Testing a bound from the variance for a quadratic-plus-quartic potential in four dimensions

(a) A particle in four dimensions has H = −∇² + V with V = r⁴/4 − r²/4 (ħ²/2m = 1). E₀ is its lowest energy. The ground state has no node, so work among radial states. Here ∇²ψ = ψ″ + 3ψ′/r, with weight r³. The state ψ = φ = e^(−5r²/8) has mean energy η and variance σ². Let C = η − σ²/5, which is Temple's formula with the gap above φ in the harmonic problem whose lowest state is φ. Prove or refute the claim E₀ ≥ C.
(b) A particle in four dimensions has H = −∇² + V with V = 2r⁴ − r²/4 (ħ²/2m = 1). The state ψ = φ = e^(−5r²/4) has mean energy η and variance σ². Let C = η − σ²/10, which is Temple's formula with the gap above φ in the harmonic problem whose lowest state is φ. The rest is as in (a).
(c) A particle in four dimensions has H = −∇² + V with V = 9r⁴ − r²/4 (ħ²/2m = 1). The state ψ = φ = e^(−2r²) has mean energy η and variance σ². Let C = η − σ²/16, which is Temple's formula with the gap above φ in the harmonic problem whose lowest state is φ. The rest is as in (a).

Bounds are rounded outwards (lower ones down, upper ones up), energy variances are rounded up, and in the proof C is rounded towards E₀. Percentages come from the rounded numbers as printed.

(a) For ψ = φ = e^(−5r²/8), (H − 5)ψ = (r⁴/4 − 29r²/16)φ. Averaging over the normalized φ², ⟨rⁿ⁺²⟩/⟨rⁿ⟩ = 2(n + 4)/5, so ⟨r²⟩ = 8/5, ⟨r⁴⟩ = 96/25, ⟨r⁶⟩ = 1536/125 and ⟨r⁸⟩ = 6144/125. Then
  (ψ, (H − 5)ψ) = ⟨r⁴/4 − 29r²/16⟩ = 24/25 − 29/10 = −97/50
  ‖(H − 5)ψ‖² = ⟨r⁸/16 − 29r⁶/32 + 841r⁴/256⟩ = 384/125 − 1392/125 + 2523/200 = 4551/1000
so η = 5 − 97/50 = 153/50 and σ² = 4551/1000 − (97/50)² = 3937/5000. So C = 153/50 − (3937/5000)/5 = 72563/25000 < 2.9026. Temple's inequality would need a proof that the rest of the spectrum in this sector lies above 153/50 + 5 = 403/50.

Let E₁ be the next level in this sector. The harmonic potential V₀ = 16r²/9 has levels eₙ = (4/3)(4n + 4). Since
  V − V₀ + 33/8 = r⁴/4 − 73r²/36 + 33/8 = (1/4)(r² − 73/18)² + 17/1296 ≥ 0
min–max gives E₁ ≥ 32/3 − 33/8 = 157/24 > 13/2. If E₁ ≥ ρ, then (H − E₀)(H − ρ) ≥ 0, so a state of mean energy η₁ < ρ and variance σ₁² gives Temple's bounds η₁ − σ₁²/(ρ − η₁) ≤ E₀ ≤ η₁.

For ψ = (1 + r²/2)φ with φ = e^(−3r²/4), (H − 3)ψ = (r⁶/8 − r⁴ + 2r² − 1)φ. Averaging over the normalized φ², ⟨rⁿ⁺²⟩/⟨rⁿ⟩ = (n + 4)/3, so ⟨r²⟩ = 4/3, ⟨r⁴⟩ = 8/3, ⟨r⁶⟩ = 64/9, ⟨r⁸⟩ = 640/27, ⟨r¹⁰⟩ = 2560/27 and ⟨r¹²⟩ = 35840/81. Then
  ‖ψ‖² = ⟨r⁴/4 + r² + 1⟩ = 2/3 + 4/3 + 1 = 3
  (ψ, (H − 3)ψ) = ⟨r⁸/16 − 3r⁶/8 + 3r²/2 − 1⟩ = 40/27 − 8/3 + 2 − 1 = −5/27
  ‖(H − 3)ψ‖² = ⟨r¹²/64 − r¹⁰/4 + 3r⁸/2 − 17r⁶/4 + 6r⁴ − 4r² + 1⟩ = 560/81 − 640/27 + 320/9 − 272/9 + 16 − 16/3 + 1 = 17/81
so η₁ = 3 + (−5/27)/3 = 238/81 and σ₁² = (17/81)/3 − (5/81)² = 434/6561. Thus E₀ ≥ 238/81 − (434/6561)/(13/2 − 238/81) = 5054/1731 > 2.9196. That exceeds C, so the claim is true here.

So 2.9196 ≤ E₀ ≤ 2.9383, a gap of 0.62% of the zero-point energy (3.00). Numerically (uncertified) E₀ ≈ 2.93463. On the same scale the lower bound misses it by 0.50%, and the upper by 0.12%. C = 2.90252 lies below the numerical E₀ by 1.1% of that scale. The next level in this sector is near 8.01, against η ≈ 3.06.

(b) For ψ = φ = e^(−5r²/4), (H − 10)ψ = (2r⁴ − 13r²/2)φ. Averaging over the normalized φ², ⟨rⁿ⁺²⟩/⟨rⁿ⟩ = (n + 4)/5, so ⟨r²⟩ = 4/5, ⟨r⁴⟩ = 24/25, ⟨r⁶⟩ = 192/125 and ⟨r⁸⟩ = 384/125. Then
  (ψ, (H − 10)ψ) = ⟨2r⁴ − 13r²/2⟩ = 48/25 − 26/5 = −82/25
  ‖(H − 10)ψ‖² = ⟨4r⁸ − 26r⁶ + 169r⁴/4⟩ = 1536/125 − 4992/125 + 1014/25 = 1614/125
so η = 10 − 82/25 = 168/25 and σ² = 1614/125 − (82/25)² = 1346/625. So C = 168/25 − (1346/625)/10 = 20327/3125 < 6.505. Temple's inequality would need a proof that the rest of the spectrum in this sector lies above 168/25 + 10 = 418/25.

The harmonic potential V₀ = 25r²/4 has levels eₙ = (5/2)(4n + 4). Since
  V − V₀ + 16/3 = 2r⁴ − 13r²/2 + 16/3 = 2(r² − 13/8)² + 5/96 ≥ 0
min–max gives E₁ ≥ 20 − 16/3 = 44/3.

For ψ = (1 + 3r²/4)φ with φ = e^(−3r²/2), (H − 7)ψ = (3r⁶/2 − 79r⁴/16 + 7r²/2 − 1)φ. Averaging over the normalized φ², ⟨rⁿ⁺²⟩/⟨rⁿ⟩ = (n + 4)/6, so ⟨r²⟩ = 2/3, ⟨r⁴⟩ = 2/3, ⟨r⁶⟩ = 8/9, ⟨r⁸⟩ = 40/27, ⟨r¹⁰⟩ = 80/27 and ⟨r¹²⟩ = 560/81. Then
  ‖ψ‖² = ⟨9r⁴/16 + 3r²/2 + 1⟩ = 3/8 + 1 + 1 = 19/8
  (ψ, (H − 7)ψ) = ⟨9r⁸/8 − 141r⁶/64 − 37r⁴/16 + 11r²/4 − 1⟩ = 5/3 − 47/24 − 37/24 + 11/6 − 1 = −1
  ‖(H − 7)ψ‖² = ⟨9r¹²/4 − 237r¹⁰/16 + 8929r⁸/256 − 601r⁶/16 + 177r⁴/8 − 7r² + 1⟩ = 140/9 − 395/9 + 44645/864 − 601/18 + 59/4 − 14/3 + 1 = 893/864
so η₁ = 7 + (−1)/(19/8) = 125/19 and σ₁² = (893/864)/(19/8) − (8/19)² < 0.258. Thus E₀ ≥ 125/19 − 0.258/(44/3 − 125/19) > 6.547. That exceeds C, so the claim is true here.

So 6.547 ≤ E₀ ≤ 6.579, a gap of 0.49% of the zero-point energy (6.58). Numerically (uncertified) E₀ ≈ 6.5708. On the same scale the lower bound misses it by 0.36%, and the upper by 0.12%. C ≈ 6.5046 lies below the numerical E₀ by 1.0% of that scale. The next level in this sector is near 17.1, against η ≈ 6.72.

(c) For ψ = φ = e^(−2r²), (H − 16)ψ = (9r⁴ − 65r²/4)φ. Averaging over the normalized φ², ⟨rⁿ⁺²⟩/⟨rⁿ⟩ = (n + 4)/8, so ⟨r²⟩ = 1/2, ⟨r⁴⟩ = 3/8, ⟨r⁶⟩ = 3/8 and ⟨r⁸⟩ = 15/32. Then
  (ψ, (H − 16)ψ) = ⟨9r⁴ − 65r²/4⟩ = 27/8 − 65/8 = −19/4
  ‖(H − 16)ψ‖² = ⟨81r⁸ − 585r⁶/2 + 4225r⁴/16⟩ = 1215/32 − 1755/16 + 12675/128 = 3495/128
so η = 16 − 19/4 = 45/4 and σ² = 3495/128 − (19/4)² = 607/128. So C = 45/4 − (607/128)/16 = 22433/2048 < 10.954. Temple's inequality would need a proof that the rest of the spectrum in this sector lies above 45/4 + 16 = 109/4.

For real W(r), integrating ‖ψ′ + Wψ‖² by parts gives H = A†A + U, with A = d/dr + W and U = V + div W − W², where div W = W′ + 3W/r (it is enough to treat ψ that vanish near r = 0). As A†A ≥ 0, E₀ ≥ inf U, and a number lies under U if the difference can be written with no negative term. With W = kr² + br + a, U = (9 − k²)r⁴ − 2bkr³ − (2ak + b² + 1/4)r² + (5k − 2ab)r + 4b − a² + 3a/r, and inf U is largest near a = 0.318, b = 1.38 and k = 2.21. For W = 9r²/4 + 4r/3 + 1/3,
  div W = 45r/4 + 16/3 + 1/r and W² = 81r⁴/16 + 6r³ + 59r²/18 + 8r/9 + 1/9
  U = 63r⁴/16 − 6r³ − 127r²/36 + 373r/36 + 47/9 + 1/r
  r(U − 527/48) = 63r⁵/16 − 6r⁴ − 127r³/36 + 373r²/36 − 829r/144 + 1 = (r − 1)²[(r − 1/3)²(63r/16 + 1/2) + 4(r − 275/576)² + 119/82944] + (25/288)(r − 3/5)² ≥ 0
so E₀ ≥ 527/48 > 10.979. That exceeds C, so the claim is true here. From above, E₀ ≤ η.

So 10.979 ≤ E₀ ≤ 11.250, a gap of 2.4% of the zero-point energy (11.1). Numerically (uncertified) E₀ ≈ 11.0846. On the same scale the lower bound misses it by 0.95%, and the upper by 1.5%. C ≈ 10.9536 lies below the numerical E₀ by 1.2% of that scale. The next level in this sector is near 28.5, against η ≈ 11.3.